The C4–C13 π bond order in dibenzofuran from density matrices under an energy cap

Dibenzofuran, C₁₂H₈O, has the SMILES c1ccc2c(c1)oc1ccccc12, whose order numbers its heavy atoms. It is held planar, with these (y, z) in Å and their images under y → −y: C1 (−3.40, 0.41), C2 (−3.06, −0.96), C3 (−1.73, −1.36), C4 (−0.73, −0.39), C5 (−1.10, 0.97), C6 (−2.42, 1.40), O7 (0, 1.80). Hydrogens lie on the outer bisectors, with C–H = 1.09 Å. Ĥ is the Coulomb Hamiltonian of 8 of its 14 valence π electrons (80 electrons in all are frozen) in 8 orbitals: π₄² π₅² π₆² π₇² of Hartree–Fock (RHF) in 6-31G, and the lowest 4 of the 6 virtual π combinations closest to the STO-3G space. Its rounded integrals define a finite-basis problem, not the continuum one. Energies are in mEh, with totals counted from E(RHF) = −533.747 Eh. The Fock levels are π₄ −390 (17% each on C1 and C10), π₅ −353 (14% each on C12 and C3), π₆ −315, π₇ −298 (17% each on C1 and C10), π₈ 170 (16% each on C1 and C10), π₉ 217 (15% each on C11 and C2), π₁₀ 239 (15% each on C5 and C8) and π₁₁ 274 (18% each on C1 and C10). Percentages are uncertified weights of orbitals on atoms and, below, of vectors in excitations i → a of the RHF determinant (only the largest are listed).

ψ is the lowest of 900 ¹A₁ states (in C₂v), and A is the C4–C13 π bond order, ½(u†v + v†u) summed over spin, for their atomic p_x orbitals u and v. Operators are projected on these states. Atomic orbitals are the valence STO-3G functions, projected on all valence π orbitals, inactive ones included, and Löwdin-orthogonalized. Enclose ⟨A⟩ in ψ by semidefinite programs over the 580 elements of the one- and two-electron density matrices, given the electron number N, the spin S and an upper bound U on the energy. Bounds are rounded outwards. Widths are taken from the printed bounds; other table entries, intermediate steps and diagnostics use unrounded values.

The one-electron matrix of A has the rounded eigenvalues −0.293, 0 (×6), 0.29, and the frozen electrons add 0.255. Filling the unrounded ones from either end with 4 pairs gives A₋ = −0.34 ≤ A ≤ A₊ = 0.84. Shell by shell, RHF gives 0.2545 (frozen electrons) + 2×0.1580 (π₄) − 2×0.0024 (π₅) + 2×0.0197 (π₆) − 2×0.1277 (π₇) ≈ 0.350. Every state has ⟨O†O⟩ ≥ 0 for O ~ aa (D), a†a† (Q) and a†a (G), and ⟨O†O + OO†⟩ ≥ 0 for aaa (T1) and a†aa (T2). For O ~ a†a that keep its spin and spatial symmetry, the eigenstate ψ also obeys 12 Brillouin equations ⟨[Ĥ, O]⟩ = 0 (B) and, being the lowest, stability, ⟨[O†, [Ĥ, O]]⟩ ≥ 0 (St). So ⟨A⟩ lies between the extremes of A over all density matrices that pass these tests and have ⟨Ĥ⟩ ≤ U; no gap is needed. With U = −69.29, from full CI, verified dual solutions give these intervals, whose widths are in units of 0.00542, the distance from RHF's 0.34985 to the uncertified true 0.34443:
conditions | largest block | seconds | energy ≥ | ⟨A⟩ | width
D and occupations ≤ 2 | 20 | 0.48 | −1826 | [−0.34, 0.84] | 220
DQ | 20 | 0.56 | −803 | [−0.27, 0.84] | 200
DQG | 32 | 1.1 | −75.6 | [0.27, 0.43] | 30
DQG + B | 32 | 1.2 | −75.6 | [0.317, 0.379] | 11
DQG + T1 + T2 | 256 | 42 | −69.51 | [0.331, 0.359] | 5.2
DQG + T1 + T2 + B | 256 | 36 | −69.51 | [0.3400, 0.3492] | 1.7

B removes 61% of the DQG width. It cannot raise the energy bound, since the relaxed set is closed under orbital rotations. T1 and T2 take the distance from that bound to U from 6.31 to 0.22, for which a square-root law predicts a width of 0.16×√(0.22/6.31) ≈ 0.030; it is 0.028. Keeping occupations between 0 and 2, DQG + B gives [0.306, 0.396] without D, [0.308, 0.390] without Q and [−0.26, 0.82] without G.

On states of this N and S, with the squares O†O sorted by O's spin, the DQG certificates read, with rounded multipliers, A − 0.27 ⪰ 0.00589(U − Ĥ) + squares, whose mean in ψ includes 41% from singlet G, 28% from triplet G and 9.4% from singlet D; and 0.43 − A ⪰ 0.00591(U − Ĥ) + squares, whose mean in ψ includes 33% from singlet G, 30% from triplet G and 12% from singlet Q. DQG's extreme one-electron density matrices (uncertified) differ most in:
element | of A | at the minimum | in ψ | at the maximum
π₇–π₁₁ | 0.141 | −0.107 | −0.002 | 0.120
π₄–π₈ | 0.131 | −0.120 | −0.016 | 0.103
π₆–π₈ | 0.046 | −0.058 | −0.010 | 0.050
π₇–π₉ | 0.033 | −0.037 | −0.002 | 0.044
The minimum has |⟨[Ĥ, O]⟩| = 91 for the rotation of π₇ into π₁₁, and a violated doublet T2 condition, led by a†(π₉) a(π₁₀) a(π₅). The maximum has |⟨[Ĥ, O]⟩| = 87 for the rotation of π₇ into π₁₁, and a violated doublet T2 condition, led by a†(π₉) a(π₈) a(π₉).

Looser caps give these intervals, beside the extremes over genuine states under the same cap:
cap U | all ¹A₁ states (uncertified) | DQG | DQG + B | DQG + B + St
none | – | [−0.34, 0.84] | [−0.34, 0.84] | [−0.34, 0.84]
0 (RHF) | [0.11, 0.59] | [0.09, 0.61] | [0.23, 0.49] | [0.23, 0.49]
−64.8 (CISD) | [0.28, 0.41] | [0.25, 0.45] | [0.307, 0.389] | [0.307, 0.389]
−69.29 (full CI) | [0.3418, 0.3471] | [0.27, 0.43] | [0.317, 0.379] | [0.317, 0.379]

Under the RHF and CISD caps, DQG + B gives a narrower interval than perfect knowledge of which density matrices belong to states would. The RHF value, 0.34985, is first excluded by DQG + T1 + T2 + B, and that proves that correlation in this space lowers ⟨A⟩ by 0.0006 to 0.0099.